Thermal magnetization of the spin-½ XY model in a field on the CdSO₄ net with two types of bond at T = 5

The infinite CdSO₄ net has sites A and B in each cell (x,y,z). With a bare letter meaning cell 0, the bonds of type 1 are the translates of A–A(0,1,0), A–B and A–B(0,0,−1); those of type 2 are the translates of B–B(1,0,0). Each site has Pauli matrices X, Y, Z, and H is the sum of −XᵢXⱼ − YᵢYⱼ over bonds of type 1, (1/2) XᵢXⱼ + (1/2) YᵢYⱼ over bonds of type 2 and −2 Zᵢ over sites. Bound ⟨Z₁⟩, where spin 1 is on A, in any equilibrium state at temperature T = 5 that has all of H's symmetries.

Bounds are rounded outwards (lower ones down, upper ones up), unless marked "about". Gaps come from the printed numbers.

In equilibrium no local operator a can lower the free energy, which gives the energy–entropy balance ⟨a†[H,a]⟩/T ≥ ⟨a†a⟩ ln(⟨a†a⟩/⟨aa†⟩). The right side is convex, and so at least its tangent (1 + t)⟨a†a⟩ − c⟨aa†⟩ whenever c ≥ eᵗ.

Number the nearby sites 2 = A(0,1,0), 3 = A(0,−1,0), 4 = B, 5 = B(0,0,−1), 6 = A(0,2,0), 7 = B(0,1,0), 8 = B(0,1,−1). Then [H, X₁] = 2iZ₁Y₂ + 2iZ₁Y₃ + 2iZ₁Y₄ + 2iZ₁Y₅ − 4iY₁ and [H, Z₁] = 2iY₁X₂ + 2iY₁X₃ − 2iX₁Y₂ − 2iX₁Y₃ + 2iY₁X₄ − 2iX₁Y₄ + 2iY₁X₅ − 2iX₁Y₅, and so on. Symmetry, with complex conjugation, reduces the averages needed below to m₁ = ⟨Z₁⟩, m₂ = ⟨X₁X₂⟩, m₃ = ⟨Z₁Z₂⟩, m₄ = ⟨X₁X₄⟩, m₅ = ⟨Z₁X₂X₃⟩, m₆ = ⟨Z₁X₂X₄⟩, m₇ = ⟨X₂X₃⟩, m₈ = ⟨X₂X₄⟩, m₉ = ⟨X₁X₂Z₃⟩ and m₁₀ = ⟨X₁Z₂X₄⟩. Each inequality is scaled to whole numbers.

For a lower bound:
a = X₂ + iY₂ + X₁ + iY₁ has ⟨a†a⟩ = 4 − 4m₁ + 4m₂, ⟨aa†⟩ = 4 + 4m₁ + 4m₂ and ⟨a†[H,a]⟩ = −16 + 24m₁ − 8m₃ + 16m₄ + 8m₅ + 16m₆, and with t = 1/8, c = 17/15 gives −95 + 415m₁ + m₂ − 48m₃ + 96m₄ + 48m₅ + 96m₆ ≥ 0.
a = X₂ + iY₂ − X₁ − iY₁ has ⟨a†a⟩ = 4 − 4m₁ − 4m₂, ⟨aa†⟩ = 4 + 4m₁ − 4m₂ and ⟨a†[H,a]⟩ = −16 + 8m₁ + 32m₂ + 8m₃ + 16m₄ − 8m₅ − 16m₆, and with t = 1/2, c = 5/3 gives −19 + 107m₁ + 43m₂ + 12m₃ + 24m₄ − 12m₅ − 24m₆ ≥ 0.
a = X₂ + iY₂ + X₁Z₂ + iY₁Z₂ has ⟨a†a⟩ = 4 − 4m₁ + 4m₂, ⟨aa†⟩ = 4 + 4m₁ − 4m₂ and ⟨a†[H,a]⟩ = −8 + 8m₁ + 8m₂ + 32m₄ + 8m₇ + 16m₈ − 8m₉ − 16m₁₀, and with t = 3/2, c = 9/2 gives 8 + 37m₁ − 33m₂ + 8m₄ + 2m₇ + 4m₈ − 2m₉ − 4m₁₀ ≥ 0.
Added with weights 1, 4, 5, these make −131 + 1028m₁ + 8m₂ + 232m₄ + 10m₇ + 20m₈ − 10m₉ − 20m₁₀ ≥ 0. As no m exceeds 1 in size, m₁ ≥ −169/1028, about −0.164.

For an upper bound:
a = X₂ − iY₂ + X₁ − iY₁ has ⟨a†a⟩ = 4 + 4m₁ + 4m₂, ⟨aa†⟩ = 4 − 4m₁ + 4m₂ and ⟨a†[H,a]⟩ = 16 + 8m₁ + 32m₂ − 8m₃ + 16m₄ − 8m₅ − 16m₆, and with t = 1, c = 11/4 gives 31 − 87m₁ + 47m₂ − 8m₃ + 16m₄ − 8m₅ − 16m₆ ≥ 0.
a = X₂ − iY₂ − X₁ + iY₁ has ⟨a†a⟩ = 4 + 4m₁ − 4m₂, ⟨aa†⟩ = 4 − 4m₁ − 4m₂ and ⟨a†[H,a]⟩ = 16 + 24m₁ + 8m₃ + 16m₄ + 8m₅ + 16m₆, and with t = 3/2, c = 9/2 gives 14 − 29m₁ − 10m₂ + 2m₃ + 4m₄ + 2m₅ + 4m₆ ≥ 0.
a = X₂ − iY₂ − X₁ + iY₁, again, with t = 2, c = 15/2 gives 53 − 93m₁ − 45m₂ + 4m₃ + 8m₄ + 4m₅ + 8m₆ ≥ 0.
Added with weights 3, 10, 1, these make 286 − 644m₁ − 4m₂ + 96m₄ ≥ 0. As no m exceeds 1 in size, m₁ ≤ 193/322, about 0.599.

Imposing this for every a on k connected sites, at 12 equally spaced t up to ±1.375, with stationarity and positive density matrices on k + 1 sites, is a semidefinite program. Gaps are relative to the last interval's midpoint, 0.319.
k | shapes of k sites | unknown averages | m₁ ≥ | m₁ ≤ | gap | time
1 | 2 | 8 | −0.196 | 0.586 | 245% | 0.1 s
2 | 3 | 40 | 0.125 | 0.470 | 108% | 0.4 s
3 | 6 | 300 | 0.194 | 0.443 | 78% | 12 s

At k = 3, the range is [−1.000, 1.000] without the balance inequalities, [0.154, 0.718] with only the negative t, [0.183, 0.443] with only the positive t, and [0.188, 0.450] with four t up to ±1.125. Leaving out stationarity gives [0.187, 0.448]. At other temperatures, with the t spaced to suit, it is [0.090, 0.108] at T = 20, [0.154, 0.225] at T = 10, [0.121, 0.692] at T = 5/2 and [0.061, 0.836] at T = 5/4.